Two bosons in a row of four wells, in one dimension

Two bosons (ħ = m = 1) move in the continuum on the whole line, in the potential v(x) = −5 exp(−(x + 3)²) − 4 exp(−(x + 1)²) − 4 exp(−(x − 1)²) − 4 exp(−(x − 3)²). They have the Gaussian repulsion w(r) = 4 exp(−4r²). E is the lowest level, and E′ the second level.

Bounds, including those on v, orbital energies and Onsager's cost, are rounded outwards (lower ones down, upper ones up). Tabulated gaps come from the printed numbers.

Cutting the line at ±7 with Neumann conditions can only lower E, and v ≥ −0.001 outside. With one or two particles out there, their repulsion dropped and the rest bounded as below, the energy is at least −3.923 − 0.001 = −3.924 or −2 × 0.001 = −0.002. So a lower bound for |x| < 7 holds on the whole line, up to −3.924.

Inside the cuts, orbitals 1 to 4 have energies of at least −3.923, −3.460, −3.158, −2.772. Dropping w gives E ≥ −2 × 3.923 = −7.846.

Onsager: w is positive definite, so the two particles with countercharges 0.4, 0.3, 0.2 and 0.1 at −3, −1, 1 and 3 have energy ≥ 0, self-terms included. In place of their repulsion, v gains 0.4w(|x + 3|) + 0.3w(|x + 1|) + 0.2w(|x − 1|) + 0.1w(|x − 3|), at a cost of ½(2 + 0.4² + 0.3² + 0.2² + 0.1²)w(0) + 0.2w(2) + 0.11w(4) + 0.04w(6) ≤ 4.601. The new levels inside the cuts give E ≥ −2 × 3.181 − 4.601 = −10.963, worse than dropping w.

A preliminary trial state gives E ≤ −7.39. Bazley's inequality w ≥ P[P(w + c)⁻¹P]⁻¹P − c holds for any projection P and shift c > 0. If P keeps the orbital products with energy under the cutoff −7.39 + c, all others stay at or above −7.39, and a finite matrix gives the bound. For the orbitals (1,1) alone, ⟨w⟩ ≈ 1.431 would become 1/1.014 − 0.5 ≈ 0.486 at c = 0.5. The cutoff −6.89 keeps (1,1), (1,2), (1,3) and (2,2), where 1/(w + 0.5) ≈ [[1.014, −0.257, −0.240, −0.082], [−0.257, 1.816, −0.237, 0.095], [−0.240, −0.237, 1.641, 0.036], [−0.082, 0.095, 0.036, 1.452]]. From unrounded entries and orbital energies, H becomes [[−7.2685, 0.1736, 0.1818, 0.0449], [0.1736, −7.2907, 0.1116, −0.0316], [0.1818, 0.1116, −6.9277, −0.0133], [0.0449, −0.0316, −0.0133, −6.7248]], which gives −7.463. The best trial state's main configurations in the first eight orbitals have these uncertified weights.
orbitals | energy | in that matrix's lowest state | in the best trial state
(1,2) | −3.923 − 3.460 = −7.383 | 0.4584 | 0.7732
(1,1) | −2 × 3.923 = −7.846 | 0.5245 | 0.1894
(2,2) | −2 × 3.460 = −6.920 | 0.0056 | 0.0119
(2,3) | −3.460 − 3.158 = −6.618 | left out | 0.0076
(3,3) | −2 × 3.158 = −6.316 | left out | 0.0053
(1,3) | −3.923 − 3.158 = −7.081 | 0.0114 | 0.0039
(3,4) | −3.158 − 2.772 = −5.930 | left out | 0.0020
all others | – | 0.0001 | 0.0067

Rayleigh–Ritz with walls at ±7 gives upper bounds, and gaps are relative to w's effect, 0.454.
c | cutoff | Neumann states | lower | upper | gap | time
0.5 | −6.89 | 4 | −7.47 | −7.35 | 26% | 30 ms
2 | −5.39 | 11 | −7.402 | −7.383 | 4.2% | 30 ms
5 | −2.39 | 42 | −7.3935 | −7.3898 | 0.81% | 30 ms
10 | 2.61 | 122 | −7.39228 | −7.39167 | 0.13% | 50 ms
30 | 22.61 | 448 | −7.3921186 | −7.3921135 | 0.0011% | 0.20 s
So −7.3921186 ≤ E ≤ −7.3921135. Even without w, the enclosures of the orbital energies would leave a gap of 1.7×10⁻⁶. The trial state has ⟨w⟩ ≈ 0.0431 and largest natural occupations 1.441, 0.538, 0.019, 0.002, with 0.895, 0.424, 0.537 and 0.144 particles nearest to x = −3, −1, 1 and 3.

The same method encloses the other states.
state | bound without w (inside the cuts) | main orbitals and weight | lower | upper | minus E
second level | −7.383 | (1,3), 57% | −7.117407 | −7.117393 | [0.2747065, 0.2747256]
third level | −7.081 | (1,4), 70% | −6.732933 | −6.732915 | [0.6591805, 0.6592036]

Other repulsions give:
w | E | E′ − E
0.4 exp(−4r²) | [−7.71314, −7.71312] | [0.35606, 0.35609]
exp(−4r²) | [−7.56179, −7.56175] | [0.24531, 0.24537]
2 exp(−4r²) | [−7.44332, −7.44329] | [0.21469, 0.21476]
6 exp(−4r²) | [−7.37822, −7.37820] | [0.30565, 0.30570]